Barta and Temple with polynomials for a Coulomb-plus-linear potential in a ball

(a) A particle in the unit ball, with ψ = 0 on the boundary, has H = −∇² + V with V = −2/r − 4r (ħ²/2m = 1). E₀ is its lowest energy with angular momentum ℓ = 1. Enclose E₀.
(b) As in (a), with V = −3/r − 4r.
(c) As in (a), with V = −6/r − 4r.

Bounds are rounded outwards (lower ones down, upper ones up), the second level without V is rounded down, and energy variances are rounded up. Gaps and percentages come from the rounded numbers as printed.

(a) Writing ψ = rYf(r), with Y a spherical harmonic, makes f a radial function in 5 dimensions, with ∇²f = f″ + 4f′/r and weight r⁴.

If f > 0 inside, Barta's inequality gives E₀ ≥ inf U, where U = Hf/f.

For f = (1 − r)(1 − r/2) = 1 − 3r/2 + r²/2, Hf = 4/r − 2 − 5r + 6r² − 2r³, and
  r(2 − r)(1 − r)(U − 12) = 8 − 28r + 26r² − 4r⁴ = (r − 2/3)²[(1 − r)(28/3 + 4r) + 35/18] + (169/18)(r − 22/39)² ≥ 0
so E₀ ≥ 12.

For f = (1 − r)(1 − r²/2) = 1 − r − r²/2 + r³/2, Hf = 2/r + 7 − 12r + 3r² + 2r³ − 2r⁴, and
  r(2 − r²)(U − 66/5) = 4 − 42r/5 − 6r² + 66r³/5 + 4r⁴ = (r − 1/2)²(11/5 + 86r/5 + 4r²) + 8(r − 21/32)² + 3/640 ≥ 0
so E₀ ≥ 66/5 = 13.2.

Without V the second level of this sector is j² > 59, with j the second zero of the Bessel function of order 3/2. As for hydrogen, −(1/12)∇² − 2/r ≥ −(1/2)²/(1/12) = −3, which leaves 11/12 of the kinetic energy. As
  V + 2/r + 4 = 4 − 4r = 4(1 − r) ≥ 0
H's second level is E₁ ≥ 649/12 − 3 − 4 > 47 = ρ. If E₁ ≥ ρ, then (H − E₀)(H − ρ) ≥ 0, so a state of mean energy η < ρ and variance σ² gives Temple's bounds η − σ²/(ρ − η) ≤ E₀ ≤ η.

For f = 1 − r − r²/2 + r³/2, (H − 14)f = 2/r − 7 + 2r + 10r² − 5r³ − 2r⁴. Averaging over the normalized measure, ⟨rⁿ⟩ = 5/(n + 5). Then
  ‖f‖² = ⟨1 − 2r + 2r³ − 3r⁴/4 − r⁵/2 + r⁶/4⟩ = 1 − 5/3 + 5/4 − 5/12 − 1/4 + 5/44 = 1/33
  (f, (H − 14)f) = ⟨2/r − 9 + 8r + 25r²/2 − 39r³/2 − r⁴ + 19r⁵/2 − 3r⁶/2 − r⁷⟩ = 5/2 − 9 + 20/3 + 125/14 − 195/16 − 5/9 + 19/4 − 15/22 − 5/12 = 41/11088
  ‖(H − 14)f‖² = ⟨4/r² − 28/r + 57 + 12r − 156r² + 102r³ + 108r⁴ − 108r⁵ − 15r⁶ + 20r⁷ + 4r⁸⟩ = 20/3 − 35 + 57 + 10 − 780/7 + 255/4 + 60 − 54 − 75/11 + 25/3 + 20/13 = 167/4004
so η = 14 + (41/11088)/(1/33) = 4745/336 and σ² = (167/4004)/(1/33) − (41/336)² < 1.37. Thus E₀ ≥ 4745/336 − 1.37/(47 − 4745/336) > 14.080.

So 14.080 ≤ E₀ ≤ 14.123, a gap of 0.21% of the kinetic energy (20.2). Numerically (uncertified) E₀ ≈ 14.1095. On the same scale the lower bounds 12.000, 13.200 and 14.080 miss it by 10%, 4.5% and 0.15%, and the upper by 0.067%.

(b) For f = (1 − r)(1 − 2r/3) = 1 − 5r/3 + 2r²/3, Hf = 11/(3r) − 5/3 − 6r + 20r²/3 − 8r³/3, and
  r(3 − 2r)(U − 43/4) = 11 − 105r/4 + 19r²/2 + 8r³ = (r − 3/4)²(7/2 + 8r) + 18(r − 17/24)² ≥ 0
so E₀ ≥ 43/4 = 10.75.

For f = (1 − r)(1 − r²/2) = 1 − r − r²/2 + r³/2, Hf = 1/r + 8 − 23r/2 + 5r²/2 + 2r³ − 2r⁴, and
  r(2 − r²)(U − 57/5) = 2 − 24r/5 − 5r² + 57r³/5 + 4r⁴ = (r − 1/2)²(151/40 + 77r/5 + 4r²) + (45/8)(r − 13/30)² ≥ 0
so E₀ ≥ 57/5 = 11.4.

As for hydrogen, −(1/8)∇² − 3/r ≥ −(3/4)²/(1/8) = −9/2, which leaves 7/8 of the kinetic energy. As
  V + 3/r + 4 = 4 − 4r = 4(1 − r) ≥ 0
H's second level is E₁ ≥ 413/8 − 9/2 − 4 > 43 = ρ.

For f = 1 − r − r²/2 + r³/2, (H − 12)f = 1/r − 4 + r/2 + 17r²/2 − 4r³ − 2r⁴. Averaging over the normalized measure, ⟨rⁿ⟩ = 5/(n + 5). Then
  ‖f‖² = ⟨1 − 2r + 2r³ − 3r⁴/4 − r⁵/2 + r⁶/4⟩ = 1 − 5/3 + 5/4 − 5/12 − 1/4 + 5/44 = 1/33
  (f, (H − 12)f) = ⟨1/r − 5 + 4r + 21r²/2 − 59r³/4 − 2r⁴ + 33r⁵/4 − r⁶ − r⁷⟩ = 5/4 − 5 + 10/3 + 15/2 − 295/32 − 10/9 + 33/8 − 5/11 − 5/12 = 23/3168
  ‖(H − 12)f‖² = ⟨1/r² − 8/r + 17 + 13r − 303r²/4 + 73r³/2 + 337r⁴/4 − 70r⁵ − 18r⁶ + 16r⁷ + 4r⁸⟩ = 5/3 − 10 + 17 + 65/6 − 1515/28 + 365/16 + 1685/36 − 35 − 90/11 + 20/3 + 20/13 = 4933/144144
so η = 12 + (23/3168)/(1/33) = 1175/96 and σ² = (4933/144144)/(1/33) − (23/96)² < 1.08. Thus E₀ ≥ 1175/96 − 1.08/(43 − 1175/96) > 12.204.

So 12.204 ≤ E₀ ≤ 12.240, a gap of 0.18% of the kinetic energy (20.2). Numerically (uncertified) E₀ ≈ 12.2243. On the same scale the lower bounds 10.750, 11.400 and 12.204 miss it by 7.3%, 4.1% and 0.10%, and the upper by 0.078%.

(c) For f = (1 − r)(1 − 2r/3) = 1 − 5r/3 + 2r²/3, Hf = 2/(3r) + 10/3 − 8r + 20r²/3 − 8r³/3, and
  r(3 − 2r)(U − 6) = 2 − 6r + 8r³ = (r − 1/2)²(8 + 8r) ≥ 0
so E₀ ≥ 6.

As for hydrogen, −(1/4)∇² − 6/r ≥ −(3/2)²/(1/4) = −9, which leaves 3/4 of the kinetic energy. As
  V + 6/r + 4 = 4 − 4r = 4(1 − r) ≥ 0
H's second level is E₁ ≥ 177/4 − 9 − 4 > 31 = ρ.

For f = 1 − 5r/3 + 2r²/3, (H − 6)f = 2/(3r) − 8/3 + 2r + 8r²/3 − 8r³/3. Averaging over the normalized measure, ⟨rⁿ⟩ = 5/(n + 5). Then
  ‖f‖² = ⟨1 − 10r/3 + 37r²/9 − 20r³/9 + 4r⁴/9⟩ = 1 − 25/9 + 185/63 − 25/18 + 20/81 = 19/1134
  (f, (H − 6)f) = ⟨2/(3r) − 34/9 + 62r/9 − 22r²/9 − 52r³/9 + 56r⁴/9 − 16r⁵/9⟩ = 5/6 − 34/9 + 155/27 − 110/63 − 65/18 + 280/81 − 8/9 = 4/567
  ‖(H − 6)f‖² = ⟨4/(9r²) − 32/(9r) + 88/9 − 64r/9 − 124r²/9 + 224r³/9 − 32r⁴/9 − 128r⁵/9 + 64r⁶/9⟩ = 20/27 − 40/9 + 88/9 − 160/27 − 620/63 + 140/9 − 160/81 − 64/9 + 320/99 = 52/6237
so η = 6 + (4/567)/(19/1134) = 122/19 and σ² = (52/6237)/(19/1134) − (8/19)² = 1272/3971. Thus E₀ ≥ 122/19 − (1272/3971)/(31 − 122/19) = 32918/5137 > 6.4080.

So 6.4080 ≤ E₀ ≤ 6.4211, a gap of 0.064% of the kinetic energy (20.5). Numerically (uncertified) E₀ ≈ 6.41741. On the same scale the lower bounds 6.0000 and 6.4080 miss it by 2.0% and 0.046%, and the upper by 0.018%.